Density-matrix bounds for aminoborane (H₂BNH₂) as its B–H bonds stretch, (8e, 8o)

The model geometry is planar C2v, with these bond lengths in Å: B–N 1.39; B–H1, B–H2 1.21; N–H3, N–H4 1.01. Angles: H1–B–N 119°, H3–N–B 123°. From there B–H1 and B–H2 are set to r = 1, 1.21, 1.5, 1.8, 2.1, 2.4 and 3 Å, the pieces moving rigidly. At each point H is the Coulomb Hamiltonian of 8 electrons in the 8 natural orbitals of a ¹A₁ CASSCF/cc-pVDZ solution, with 4 inner orbitals (3 a₁, 1 b₂) kept full. This finite model is defined by its integrals in double precision, and its lower bounds say nothing about the continuum.

Orbitals at 1.21 Å (C2v labels; main atomic weights):
1 (a₁): σ(B–N, B–H); B 2s 39%, H1/H2 1s 27%, N 2p 25%
2 (a₁): σ(B–N); B 2p 36%, H1/H2 1s 25%, N 2p 24%
3 (b₂): σ(B–H); H1/H2 1s 51%, B 2p 48%
4 (b₁): π(B–N); N 2p 80%, B 2p 19%
5 (b₁): π*(B–N); B 2p 62%, N 2p 18%, non-valence 20%
6 (a₁): σ*(B–N, B–H); B 2s 55%, H1/H2 1s 34%
7 (b₂): σ*(B–H); H1/H2 1s 48%, B 2p 45%
8 (a₁): σ*(B–N); B 2p 54%, H1/H2 1s 13%

E(r) is H's lowest singlet eigenvalue, in millihartree (mEh) from −81.497 hartree. The correlation energy will mean its depth below the restricted Hartree–Fock solution of H that is reached from Φ, the closed-shell determinant of these orbitals with most weight in that state. How do the lower bounds hold up along this path, and do MP2 or coupled cluster fall below them?

Energy bounds are rounded outwards (lower ones down, upper ones up), and MP2, CCSD and CCSD(T) energies towards E. The bounds' gaps, and the percentages that follow, come from the printed numbers.

⟨H⟩ is linear in the one- and two-electron density matrices (the moments), so its minimum under conditions that every state obeys is a lower bound, here certified in interval arithmetic. The minimizing moments are called the optimum. With annihilators a, occupations n = a†a and their total N, ⟨B†B⟩ ≥ 0 for any linear combination B of monomials aa (D), a†a† (Q) or a†a (G). For aaa (T1) or a†aa (T2), the three-electron terms cancel in ⟨B†B + BB†⟩ ≥ 0. The moments are spin-invariant, and obey the sum rules ⟨X(N − 8)⟩ = ⟨XS_z⟩ = 0 for X = 1 or a†a.

Full CI gives the trial state Ψ (¹A₁), which is numerically exact, so the gaps below are the lower bounds' own slack.
r | natural occupations | weight of Φ | correlation energy | E ≤
1 Å | 1.99 1.99 1.98 1.97 0.03 0.02 0.01 0.01 | 0.97 | 66.1 | −13.714
1.21 Å | 1.99 1.98 1.98 1.97 0.03 0.02 0.02 0.02 | 0.96 | 74.0 | −74.626
1.5 Å | 1.98 1.97 1.96 1.96 0.05 0.03 0.03 0.02 | 0.94 | 88.8 | −35.645
1.8 Å | 1.98 1.97 1.93 1.91 0.10 0.06 0.03 0.02 | 0.90 | 109 | 39.619
2.1 Å | 1.98 1.97 1.88 1.82 0.21 0.10 0.03 0.02 | 0.83 | 136 | 107.557
2.4 Å | 1.98 1.97 1.83 1.63 0.40 0.15 0.03 0.02 | 0.72 | 171 | 155.788
3 Å | 1.98 1.97 1.90 1.08 0.92 0.10 0.03 0.02 | 0.50 | 269 | 186.502

Lower bounds, with each gap as a share of the correlation energy:
r | DQ | DQG | DQG+T1 | DQG+T1+T2
1 Å | −171.3 (238%) | −22.37 (13%) | −15.577 (2.8%) | −13.848 (0.20%)
1.21 Å | −259.2 (249%) | −83.64 (12%) | −76.456 (2.5%) | −74.779 (0.21%)
1.5 Å | −251 (243%) | −45.37 (11%) | −37.79 (2.4%) | −35.847 (0.23%)
1.8 Å | −198 (218%) | 28.56 (10%) | 36.88 (2.5%) | 39.340 (0.26%)
2.1 Å | −192 (220%) | 94.65 (9.5%) | 104.08 (2.6%) | 107.184 (0.27%)
2.4 Å | −226 (223%) | 141.15 (8.6%) | 151.75 (2.4%) | 155.316 (0.28%)
3 Å | −241 (159%) | 177.49 (3.4%) | 184.29 (0.82%) | 186.271 (0.086%)
mean seconds | 0.05 | 0.09 | 0.2 | 1.3

Next is the DQG optimum, uncertified. An eigenvalue is the least value of a condition's mean square over B with coefficients of norm 1 (– if above −10⁻⁵).
r | DQG gap | largest difference from Ψ's occupations | T1 eigenvalue | T2 eigenvalue | gap closed by T1
1 Å | 8.656 | 0.0042 | −0.0046 | −0.0079 | 78%
1.21 Å | 9.014 | 0.0054 | −0.0062 | −0.011 | 80%
1.5 Å | 9.725 | 0.0051 | −0.0075 | −0.014 | 78%
1.8 Å | 11.059 | 0.0072 | −0.0091 | −0.016 | 75%
2.1 Å | 12.907 | 0.014 | −0.012 | −0.019 | 73%
2.4 Å | 14.638 | 0.014 | −0.014 | −0.024 | 72%
3 Å | 9.012 | 0.029 | −0.013 | −0.022 | 75%

At 1.21 Å, Ψ has the leading weights |22220000⟩ 0.959, |22202000⟩ 0.010, |21211001⟩ 0.0039 (digits are occupations of that point's natural orbitals, in order). The DQG optimum violates T1, for example on orbitals 1 [σ(B–N, B–H)], 3 [σ(B–H)], 4 [π(B–N)], 5 [π*(B–N)] and 6 [σ*(B–N, B–H)]. Take B₁ = a₅↑a₃↓a₁↑ and B₂ = a₆↑a₄↑a₃↓ (braces are anticommutators).
rounded mean of | Ψ | DQG
{B₁†, B₁} = n₁↑n₃↓n₅↑ + (1−n₁↑)(1−n₃↓)(1−n₅↑) = 1 − n₁↑ − n₃↓ − n₅↑ + n₁↑n₃↓ + n₁↑n₅↑ + n₃↓n₅↑ | 0.0160 | 0.0155
{B₂†, B₂} = n₃↓n₄↑n₆↑ + (1−n₃↓)(1−n₄↑)(1−n₆↑) | 0.0060 | −0.0003
{B₁†, B₂} = −[n₃↓ + (1−n₃↓)]a†₁↑a†₅↑a₆↑a₄↑ = −a†₁↑a†₅↑a₆↑a₄↑ | 0.0044 | 0.0055
The last column's −0.0003 for B₂ is already impossible, and the cross term makes it worse. For B = B₁ − 2B₂, ⟨B†B + BB†⟩ = 0.0155 − 4×0.0003 − 4×0.0055 = −0.0077, against 0.0224 in Ψ. Alone, this 2×2 block gives E ≥ −83.59, closing 0.6% of the gap.

That optimum also violates T2, for example on orbitals 1 [σ(B–N, B–H)], 4 [π(B–N)] and 7 [σ*(B–H)]. For B = a†₄↓a₇↓a₁↑, {B†, B} = n₁↑(1−n₄↓)n₇↓ + (1−n₁↑)n₄↓(1−n₇↓) = n₄↓ − n₁↑n₄↓ + n₁↑n₇↓ − n₄↓n₇↓ has the mean 0.0042 in Ψ, but −0.0014 in that optimum. Alone, this inequality gains next to nothing.

At 2.4 Å, where the DQG gap is largest in mEh, Ψ has the leading weights |22220000⟩ 0.721, |22202000⟩ 0.119, |22111100⟩ 0.091. The DQG optimum violates T2, for example on orbitals 3 [σ(B–H)] and 5, 6 [σ*(B–H)]. Take B₁ = a†₃↓a₅↑a₃↑ and B₂ = a†₆↓a₆↑a₅↑.
rounded mean of | Ψ | DQG
{B₁†, B₁} = n₃↑(1−n₃↓)n₅↑ + (1−n₃↑)n₃↓(1−n₅↑) = n₃↓ − n₃↑n₃↓ + n₃↑n₅↑ − n₃↓n₅↑ | 0.032 | 0.023
{B₂†, B₂} = n₅↑n₆↑(1−n₆↓) + (1−n₅↑)(1−n₆↑)n₆↓ | 0.006 | −0.002
{B₁†, B₂} = −[n₅↑ + (1−n₅↑)]a†₃↑a†₆↓a₆↑a₃↓ = −a†₃↑a†₆↓a₆↑a₃↓ | −0.012 | −0.014
The last column's −0.002 for B₂ is already impossible, and the cross term makes it worse. For B = B₁ + 2B₂, ⟨B†B + BB†⟩ = 0.023 − 4×0.002 − 4×0.014 = −0.041, against 0.008 in Ψ. Alone, this 2×2 block gives E ≥ 141.63, closing 3.3% of the gap.

That optimum also violates T1, for example on orbitals 2 [π(B–N)], 4 [σ(B–H)] and 7 [π*(B–N)]. For B = a₇↑a₄↑a₂↑, {B†, B} = n₂↑n₄↑n₇↑ + (1−n₂↑)(1−n₄↑)(1−n₇↑) = 1 − n₂↑ − n₄↑ − n₇↑ + n₂↑n₄↑ + n₂↑n₇↑ + n₄↑n₇↑ has the mean 0.001 in Ψ, but −0.005 in that optimum. Alone, this inequality gives E ≥ 141.30, closing 1.0% of the gap.

At 3 Å, Ψ has the leading weights |22220000⟩ 0.498, |22202000⟩ 0.421, |22020200⟩ 0.020. The DQG optimum violates T1, for example on orbitals 2 [π(B–N)], 4 [nonbonding] and 7 [π*(B–N)]. For B = a₇↑a₄↑a₂↑, {B†, B} = n₂↑n₄↑n₇↑ + (1−n₂↑)(1−n₄↑)(1−n₇↑) = 1 − n₂↑ − n₄↑ − n₇↑ + n₂↑n₄↑ + n₂↑n₇↑ + n₄↑n₇↑ has the mean 0.001 in Ψ, but −0.005 in that optimum. Alone, this inequality gives E ≥ 177.52, closing 0.3% of the gap.

MP2, CCSD (iterated from the CISD amplitudes) and CCSD(T) are floating-point values for the same H, on the restricted Hartree–Fock solution that Φ relaxes to. A value below a lower bound is marked with the first rung that shows it. A ? means that the printed bounds do not decide. Unmarked values lie above E.
r | HOMO–LUMO gap (hartree) | MP2 | CCSD | CCSD(T)
1 Å | 0.92 | 1.4 | −13.44 | −13.611
1.21 Å | 0.92 | −56.3 | −74.30 | −74.511
1.5 Å | 0.79 | −10.5 | −35.14 | −35.485
1.8 Å | 0.58 | 75.3 | 40.58 | 39.89
2.1 Å | 0.43 | 158.0 | 109.53 | 108.06
2.4 Å | 0.32 | 225.7 | 158.4 | 155.592 ?
3 Å | 0.17 | 284.4 | 182.0 < DQG+T1 | 179.6 < DQG+T1
CCSD is below this H's exact energy at 3 Å, by at least 186.271 − 182.0 = 4.271 mEh (1.6% of the correlation energy). CCSD(T) is below this H's exact energy at 3 Å, by at least 186.271 − 179.6 = 6.671 mEh (2.5% of the correlation energy).

One point's lower bound and another's upper bound enclose E(3 Å) − E(1.21 Å), which the trial energies put at 261.128.
conditions | at least | at most | width over that
DQG | 177.49 − (−74.626) = 252.116 | 186.502 − (−83.64) = 270.142 | 6.9%
DQG+T1 | 184.29 − (−74.626) = 258.916 | 186.502 − (−76.456) = 262.958 | 1.5%
DQG+T1+T2 | 186.271 − (−74.626) = 260.897 | 186.502 − (−74.779) = 261.281 | 0.15%
DQG proves that 1.21 Å is the lowest of these points in this orbital space, whereas DQ cannot rule out 1 Å, 1.5 Å, 1.8 Å, 2.1 Å, 2.4 Å or 3 Å.